A Peierls distortion of the Hubbard model on the triangular necklace at n = 1

Spin-½ electrons move on an infinite one-dimensional lattice with sites A, B, C, D, E and F in each cell. Each cell's bonds, with the far end's cell offset in brackets, are of three types:
  α (in triangles): A–B, A–C, D–E, D–F, with t = 1
  β (in triangles): B–C, E–F, with t = 1
  γ (backbone): A–D, D–A(1), with t = 0.25
Coordination numbers are 4 for A and D, and 2 for B, C, E and F.

  H = −Σ_bonds t T_ij + Σ_sites U d_i,

with T_ij = Σ_σ (c†_iσ c_jσ + h.c.), n_i = n_i↑ + n_i↓ and d_i = n_i↑ n_i↓. Here U = 8. There is n = 1 electron per site, and e is the ground-state energy per site. A static distortion multiplies t by 1 + u on B–C, and by 1 − u on E–F, at an elastic cost Ku² per site, with |u| ≤ 1. For which K does the minimum of Φ = e(u) + Ku² provably lie at u ≠ 0, and where?

Bounds on e, Φ and |u| are rounded outwards (lower ones down, upper ones up), and the limits on K down. Gaps come from the printed numbers.

Lower bounds come from Anderson's argument. In a symmetry-averaged state equivalent terms have equal means, so one cell of H − μ Σ n_i has the same mean as any cluster operator h with the same total coefficient for each type of term. That mean is at least the lowest level of h over all particle numbers, or the sum of these if several clusters share h. The equivalent sites are A ~ D and B ~ C ~ E ~ F. At u ≠ 0 only the symmetries that keep the distortion count, so some types split. The coefficients are optimized on the sites A0 B0 C0 D0 (I) and A0 D0 E0 F0 (II), and then on A0 B0 C0 D0 E0 F0 A1 B1, there with T_ij and S_i·S_j allowed on further pairs (S_i the spin at i), in 21 s a point. Sites are named by position, so B1 is site B of cell 1. Upper bounds are from matrix-product states of bond dimension up to 56. The gap between the two is given relative to the energy 0.2462 that the undistorted trial state gains over uncorrelated sites, filled at random so as to minimize just the on-site terms. These have energy 0.

At u = 0, with sites numbered from 1 as listed, the coefficients on four sites, at μ = 4.501, round to
  h on I = −2.193(T_12 + T_13)/2 − 1.096 T_23 − 0.274 T_14 + 8.887 d_1 − 0.11 d_4 + 17.533(d_2 + d_3)/2 − 4.994 n_1 + 0.056 n_4 − 9.866(n_2 + n_3)/2.
  h on II = −1.807(T_23 + T_24)/2 − 0.904 T_34 − 0.226 T_12 − 0.091 d_1 + 7.314 d_2 + 14.467(d_3 + d_4)/2 + 0.046 n_1 − 4.11 n_2 − 8.138(n_3 + n_4)/2.
With 0, 1, 2, … electrons the lowest levels are about 0.00, −7.15, −12.92, −15.663, −15.663, −15.663, −13.21, −8.28, −3.30 on I; 0.00, −5.89, −10.65, −12.910, −12.910, −12.910, −10.89, −6.82, −2.71 on II. The proved minima give e ≥ [−15.6629 − 12.9102 + 4.501 × 6]/6 ≥ −0.2612.

At u = 0.5, the coefficients on four sites, at μ = 4.573, round to
  h on I = −2(T_12 + T_13)/2 − 1.5 T_23 − 0.118 T_14 + 7.013 d_1 + 16(d_2 + d_3)/2 − 0.026 d_4 − 3.586 n_1 − 9.146(n_2 + n_3)/2 + 0.013 n_4.
  h on II = −2(T_23 + T_24)/2 − 0.5 T_34 − 0.382 T_12 + 0.987 d_1 + 8.026 d_2 + 16(d_3 + d_4)/2 − 0.987 n_1 − 4.586 n_2 − 9.146(n_3 + n_4)/2.
The levels are about 0.00, −6.71, −11.90, −13.985, −13.984, −13.983, −11.66, −7.38, −2.45 on I; 0.00, −6.28, −11.40, −14.48, −15.477, −15.476, −12.99, −9.06, −4.43 on II. The proved minima give e ≥ [−13.9847 − 15.4771 + 4.573 × 6]/6 = −0.3373.

The table's other lower bounds, including all those on 8 sites, come from separate certificates that are not shown. Unless stated otherwise, what follows uses the better lower bound in each row.
u | lower bound, 4 sites | lower bound, 8 sites | upper bound | gap
0 | −0.2612 | −0.2479 | −0.2462 | 0.69%
0.1 | −0.2660 | −0.2592 | – | –
0.2 | −0.2823 | −0.2755 | −0.2741 | 0.57%
0.3 | −0.2996 | −0.2929 | −0.2915 | 0.57%
0.4 | −0.3180 | −0.3113 | −0.3099 | 0.57%
0.5 | −0.3373 | −0.3307 | −0.3293 | 0.57%
0.6 | −0.3574 | −0.3509 | −0.3495 | 0.57%
0.8 | −0.4000 | −0.3937 | −0.3923 | 0.57%
1 | −0.4454 | −0.4393 | – | –

The lattice distorts if some trial state has Φ below the lower bound at u = 0:
  u = 0.2: (−0.2479 + 0.2741)/0.2² proves it for K < 0.655
  u = 0.3: (−0.2479 + 0.2915)/0.3² proves it for K < 0.484
  u = 0.4: (−0.2479 + 0.3099)/0.4² proves it for K < 0.387
  u = 0.5: (−0.2479 + 0.3293)/0.5² proves it for K < 0.325
  u = 0.6: (−0.2479 + 0.3495)/0.6² proves it for K < 0.282
  u = 0.8: (−0.2479 + 0.3923)/0.8² proves it for K < 0.225
So u ≠ 0 for every K < 0.655. The bound from four sites would reach K < 0.336. If the trial energy at u = 0 were exact, the limit would be 0.697.

A symmetry reverses u, and e is concave in u since H is linear in it. So between grid points e lies above the chords of the lower bounds. At K = 0.52 the best trial state has Φ ≤ −0.2741 + 0.52 × 0.2² ≤ −0.2533.
range of u | slope of the chord | Φ is at least | verdict
0 to 0.1 | −0.113 | −0.2540 | possible
0.1 to 0.2 | −0.163 | −0.2557 | possible
0.2 to 0.3 | −0.174 | −0.2547 | possible
0.3 to 0.4 | −0.184 | −0.2461 | excluded
0.4 to 0.5 | −0.194 | −0.2281 | excluded
0.5 to 0.6 | −0.202 | −0.2007 | excluded
0.6 to 0.8 | −0.214 | −0.1637 | excluded
0.8 to 1 | −0.228 | −0.0609 | excluded
Solving for the crossings, and rounding outwards, leaves 0.07 ≤ |u| ≤ 0.23.

At K = 0.36, u = 0.2 gives Φ ≤ −0.2597, which leaves 0.15 ≤ |u| ≤ 0.33. At K = 1, u = 0 gives Φ ≤ −0.2462, which leaves |u| ≤ 0.14. At K = 3, u = 0 gives Φ ≤ −0.2462, which leaves |u| ≤ 0.05.